Weighted cluster bounds for the Kondo–Hubbard model on the square lattice with flux π at n = 1

Spin-½ electrons move on an infinite two-dimensional lattice with sites A and B in each cell. Each site i also has a localized spin ½, labelled i′. Each cell's bonds, with the far end's cell offset in brackets, are of two types:
  α: A–B, B–A(1,0), with t = 1
  β: A–A(0,1), with t = 1; B–B(0,1), with t = −1
Each site has four bonds.

  H = −Σ_bonds t T_ij + Σ_sites [(U/2) q_i² + J_K S_i·S_i′],

with T_ij = Σ_σ (c†_iσ c_jσ + h.c.), q_i = n_i − 1 and S_i the spin at i. Here U = 4 and J_K = 1. There is n = 1 electron per site, and e is the ground-state energy per site. How well do clusters of 2 to 5 sites, and stars, bound e from below?

Bounds are rounded outwards (lower ones down, upper ones up), and levels are rounded down unless marked “about”; a tiny safety margin can shift even round values. Unless stated otherwise, gaps and percentages come from the printed numbers.

Single bonds. Sharing each site's terms equally among its bonds writes H as a sum of two-site operators h.
  α, 2 per cell: h = −T_12 + 0.25(S_1·S_1′ + S_2·S_2′) + 0.5(q_1² + q_2²). With N = 0 to 4 electrons the lowest levels are 1, 0.4375 − 0.125√73 ≥ −0.6306, −1.5835, 0.4375 − 0.125√73 ≥ −0.6306 and 1.
  β, 2 per cell: the same h as α.
The minima add, so e ≥ [2 × (−1.5835) + 2 × (−1.5835)]/2 = −3.1670.

Stars. Give each site its own terms and half of each of its bonds. Its neighbours then enter through a single orbital 2, with hopping ½√(Σt²).
  Σt² = 4 × 1², so h = −T_12 + S_1·S_1′ + 2 q_1², with lowest levels 2, 0.625 − 0.125√185 ≥ −1.0752, −0.875 − 0.125√17 ≥ −1.3904, 0.625 − 0.125√185 ≥ −1.0752 and 2 for N = 0 to 4.
So e ≥ 2 × (−1.3904)/2 = −1.3904.

Upper bounds come from trial states. Uncorrelated sites, filled at random so as to minimize just the on-site terms, have energy −0.75. A Fermi sea among frozen local spins (hardly any net spin) gives e ≤ −1.0745. Separate strips holding 3/4 of the bonds, in matrix-product states of bond dimension 120, give e ≤ −1.1127. A gap is the distance from a lower bound to −1.1127, relative to the energy −0.75 + 1.1127 = 0.3627 gained over the uncorrelated sites.

Anderson's clusters. Averaging a ground state over the lattice's symmetries keeps its energy and gives equivalent terms equal means. All sites are equivalent. Symmetries may change signs of c, so within a type a hopping on a bond of opposite t counts with a minus sign. So if a cluster operator h has the same total coefficient, for each type of term, as one cell of H, then 2e = ⟨h⟩, which is at least the lowest level λ of h over all sectors of particle number and Sᶻ. Particle–hole symmetry makes a chemical potential unnecessary. A cluster's means refer to the lowest state of h, or to a mixture if there are several. The table gives the lower bound on e when each total is shared equally, and when the shares are optimized. Sites are named by position, so B10 is site B of cell (1,0).
row | sites | shape | bonds | largest sector | equal weights | optimized | gap | seconds
(a) | A00 B00 A01 | path | 1α 1β | 56 | −2.3392 | −2.0797 | 267% | 0.1
(b) | A00 B00 A01 B01 | 4-ring | 2α 2β | 346 | −2.0297 | −2.0297 | 253% | 0.1
(c) | A00 B00 B01 A10 | star | 2α 1β | 346 | −2.2513 | −1.7501 | 176% | 0.5
(d) | A00 B00 A01 B01 A02 | 4-ring, one dangling site | 2α 3β | 2252 | −2.0070 | −1.7418 | 173% | 6
(e) | B00 A01 B01 B02 A11 | star | 2α 2β | 2252 | −1.8868 | −1.3904 | 77% | 3
Optimized, (c) with 4 sites beats every equal-weight row. At equal size, optimized (c) beats (b) and (e) beats (d) despite having fewer bonds.

Number the sites as listed, from 1. Row (a) has bonds α 12, β 13. Its optimized weights round to
  h = −2 T_12 − 2 T_13 + 2 S_1·S_1′ + 4 q_1².
With 0, 1, 2, … electrons the lowest levels are about 4.00, −2.69, −4.159, −4.159, −4.159, −2.69, 4.00. The proved minimum gives e ≥ −4.1593/2 ≥ −2.0797.

Row (c) has bonds α 12 24, β 23. Its optimized weights round to
  h = −2(T_12 + T_24)/2 + 2 T_23 + 2 S_2·S_2′ + 4 q_2².
The levels are about 4.00, −2.43, −3.500, −3.500, −3.500, −3.500, −3.500, −2.43, 4.00. The proved minimum gives e ≥ −3.5001/2 ≥ −1.7501.

Row (e) has bonds α 23 35, β 13 34. In its certificate, h is the sum over rows of the coefficient times the average of the operators.
operators | equal share | mean at equal shares (uncertified) | optimized coefficient, rounded
S_i·S_i′, total 2:
  S_1·S_1′, S_4·S_4′ | 2/5 | −0.53 | 0
  S_2·S_2′, S_5·S_5′ | 2/5 | −0.53 | 0
  S_3·S_3′ | 1/5 | −0.12 | 2
q_i², total 4:
  q_1², q_4² | 2/5 | 0.16 | 0
  q_2², q_5² | 2/5 | 0.16 | 0
  q_3² | 1/5 | 0.40 | 4
The terms that leave no choice add −2(T_23 + T_35)/2 − 2(−T_13 − T_34)/2.
The levels are about 4.00, −2.15, −2.781, −2.781, −2.781, −2.781, −2.781, −2.781, −2.781, −2.15, 4.00. The proved minimum gives e ≥ −2.7808/2 = −1.3904. Equal weights let ⟨S_3·S_3′⟩ exceed ⟨S_2·S_2′⟩ by 0.41, and the optimum brings both to about −0.34.

Reweighting (e) gains 0.4964, or 64% of its gap at equal weights. By the unrounded bounds of separate runs, reweighting only q_i² gives 53% of that gain and only S_i·S_i′ gives 47%.

The gap 0.2777 of (e) splits among the terms of H by the difference of their uncertified means (each T as on the first bond of its type):
term | coefficient per site | mean in the bound | in the best trial state | part of the gap
T_ij on α bonds | −1 | 0.7446 | 0.3341 | 0.4105
T_ij on β bonds | −1 | 0.7446 | 0.5839 | 0.1607
S_i·S_i′ | 1 | −0.3404 | −0.5145 | −0.1741
q_i² | 2 | 0.2196 | 0.1599 | −0.1194

Result: −1.3904 ≤ e ≤ −1.1127, a gap of 77%. The lower bound comes from the stars, as worked above. The best mean-field energy found, −1.0745, is too high by 0.0382 to 0.3159.